Free energy of a lattice gas with plaquette interactions

Each site of the infinite square lattice is empty (0) or occupied (1). Every 2×2 block has Boltzmann weight 1 with no particle, one particle, just an adjacent pair or four particles; 2 with just a diagonal pair or three particles. Bound κ = lim Z^(1/N), where Z sums these weights on a rectangle of N sites with free boundaries. The free energy per site is −kT ln κ.

Bounds are rounded outwards (lower ones down, upper ones up), and the gaps between them come from the printed numbers.

Let λₙ and μₙ be the growth factors of Z per row on an open strip and on a cylinder, with rows of n sites. Building Z column by column instead uses a matrix S that is symmetric, because the weights are mirror symmetric. Rayleigh's principle for S, with half of a strip as trial vector, gives κ^(n−m) ≥ λₙ/λₘ for odd m < n, and tr Sⁿ gives κⁿ ≤ μₙ for even n (Calkin–Wilf).

Each growth factor is the top eigenvalue of a transfer matrix T. Rows equivalent under spatial symmetry form one class. Entry (i, j) sums the weights of all rows of class j that can follow one of class i.

Strip of 1, on 0, 1: T = [1 1; 1 1], so λ₁ = 2.
Strip of 2, on 00, 01, 11: T = [1 2 1; 1 3 2; 1 4 1] has the characteristic factor x² − 6x + 2, so λ₂ = 3 + √7 ≈ 5.6458.
Cylinder of 2, joined both ways round, on 00, 01, 11: T = [1 2 1; 1 5 4; 1 8 1] has the characteristic factor x² − 10x + 6, so μ₂ = 5 + √19 ≈ 9.3589.
Strip of 3, on 000, 001, 010, 011, 101, 111: T = [1 2 1 2 1 1; 1 2 2 4 1 2; 1 4 1 4 4 4; 1 4 2 5 4 2; 1 2 4 8 1 4; 1 4 4 4 4 1] has the characteristic factor x² − 12x − 76, so λ₃ = 6 + 4√7 ≈ 16.583.
Cylinder of 3, on 000, 001, 011, 111: T = [1 3 3 1; 1 5 8 4; 1 8 17 4; 1 12 12 1] maps (2, 5, 9, 7) to (51, 127, 223, 177), so 223/9 ≤ μ₃ ≤ 51/2. Numerically, μ₃ ≈ 24.982.
Strip of 4, on 0000, 0001, 0010, 0011, 0101, 0110, 0111, 1001, 1011, 1111: T = [1 2 2 2 2 1 2 1 2 1; 1 2 3 3 3 2 4 1 3 2; 1 3 3 4 5 2 6 2 6 4; 1 3 4 3 6 4 6 2 5 2; 1 3 5 6 9 4 12 2 10 8; 1 4 4 8 8 1 4 4 16 4; 1 4 6 6 12 2 5 4 12 2; 1 2 4 4 4 4 8 1 4 4; 1 3 6 5 10 8 12 2 9 4; 1 4 8 4 16 4 4 4 8 1] maps (10, 16, 25, 25, 43, 38, 38, 25, 43, 38) to (491, 779, 1212, 1212, 2112, 1848, 1848, 1219, 2112, 1848), so 1212/25 ≤ λ₄ ≤ 2112/43. Numerically, λ₄ ≈ 48.832.
Cylinder of 4, on 0000, 0001, 0011, 0101, 0111, 1111: T = [1 4 4 2 4 1; 1 6 8 5 12 4; 1 8 13 8 20 4; 1 10 16 17 40 16; 1 12 20 20 33 4; 1 16 16 32 16 1] maps (6, 15, 23, 47, 41, 37) to (453, 1155, 1769, 3555, 3087, 2811), so 3087/41 ≤ μ₄ ≤ 1155/15. Numerically, μ₄ ≈ 75.775.
Cylinder of 6, on 000000, 000001, 000011, 000101, 000111, 001001, 001011, 001111, 010101, 010111, 011011, 011111, 111111: T = [1 6 6 6 6 3 12 6 2 6 3 6 1; 1 8 10 11 13 5 26 16 5 17 8 20 4; 1 10 14 16 16 8 46 20 8 28 17 28 4; 1 11 16 23 28 8 56 40 17 56 20 68 16; 1 13 16 28 21 12 68 28 20 49 24 40 4; 1 10 16 16 24 9 56 40 8 40 24 64 16; 1 13 23 28 34 14 103 56 20 82 50 100 16; 1 16 20 40 28 20 112 41 32 88 32 52 4; 1 15 24 51 60 12 120 96 65 204 48 240 64; 1 17 28 56 49 20 164 88 68 161 80 152 16; 1 16 34 40 48 24 200 64 32 160 129 136 16; 1 20 28 68 40 32 200 52 80 152 68 65 4; 1 24 24 96 24 48 192 24 128 96 48 24 1] maps (13, 33, 51, 92, 80, 81, 141, 123, 283, 246, 245, 215, 189) to (8478, 21491, 33496, 60143, 52468, 52864, 92062, 80416, 184959, 160796, 160096, 140168, 123642), so 21491/33 ≤ μ₆ ≤ 33496/51. Numerically, μ₆ ≈ 653.27.

Each eigenvalue lies between a Rayleigh quotient and the largest ratio (Tv)ᵢ/vᵢ of a positive vector (Collatz–Wielandt), and what follows uses those enclosures unrounded, or the exact values. The table skips some odd n, takes the best m, and gives the least gap so far in ln κ over the estimated entropy, Δ ≈ 0.569 per site.
n | m | κ ≥ | κ ≤ | gap/Δ | time
2 | 1 | 2.8228 | 3.0593 | 14% | <0.01 s
3 | 1 | 2.8794 | – | 11% | <0.01 s
4 | 3 | 2.9446 | 2.9505 | 0.35% | <0.01 s
5 | 3 | 2.9449 | – | 0.33% | <0.01 s
6 | 5 | 2.94532 | 2.94566 | 0.020% | <0.01 s
8 | 7 | 2.945333 | 2.945359 | 0.0016% | <0.01 s
10 | 9 | 2.9453334 | 2.9453357 | 0.00014% | 0.01 s
12 | 11 | 2.94533347 | 2.94533369 | 1.3×10⁻⁵% | 0.04 s
14 | 13 | 2.945333472 | 2.945333494 | 1.3×10⁻⁶% | 0.2 s

Parity matters here: λ₇/λ₆ = 2.94533413 exceeds κ and μ₃^(1/3) = 2.923 is below κ. The trial vector may also weight the states 0, 1 along each side of the strip: (3, 4) lifts √(λ₃/λ₁) from 2.8794 to 2.9170, and (8, 9) lifts √(λ₅/λ₃) from 2.94499 to 2.94510.

Altogether 1.0802220439 ≤ ln κ ≤ 1.0802220515. With all weights raised to the powers 1 ∓ 0.0002, μ₁₄ gives κ ≤ 2.945032203 and κ ≤ 2.945634841. As ln κ is convex in that power, chords to κ ≥ 2.945333472 bound its slope, the mean log weight per site: 0.51146 ≤ ⟨ln w⟩ ≤ 0.51158. So the entropy has 0.56864 ≤ ln κ − ⟨ln w⟩ ≤ 0.56877.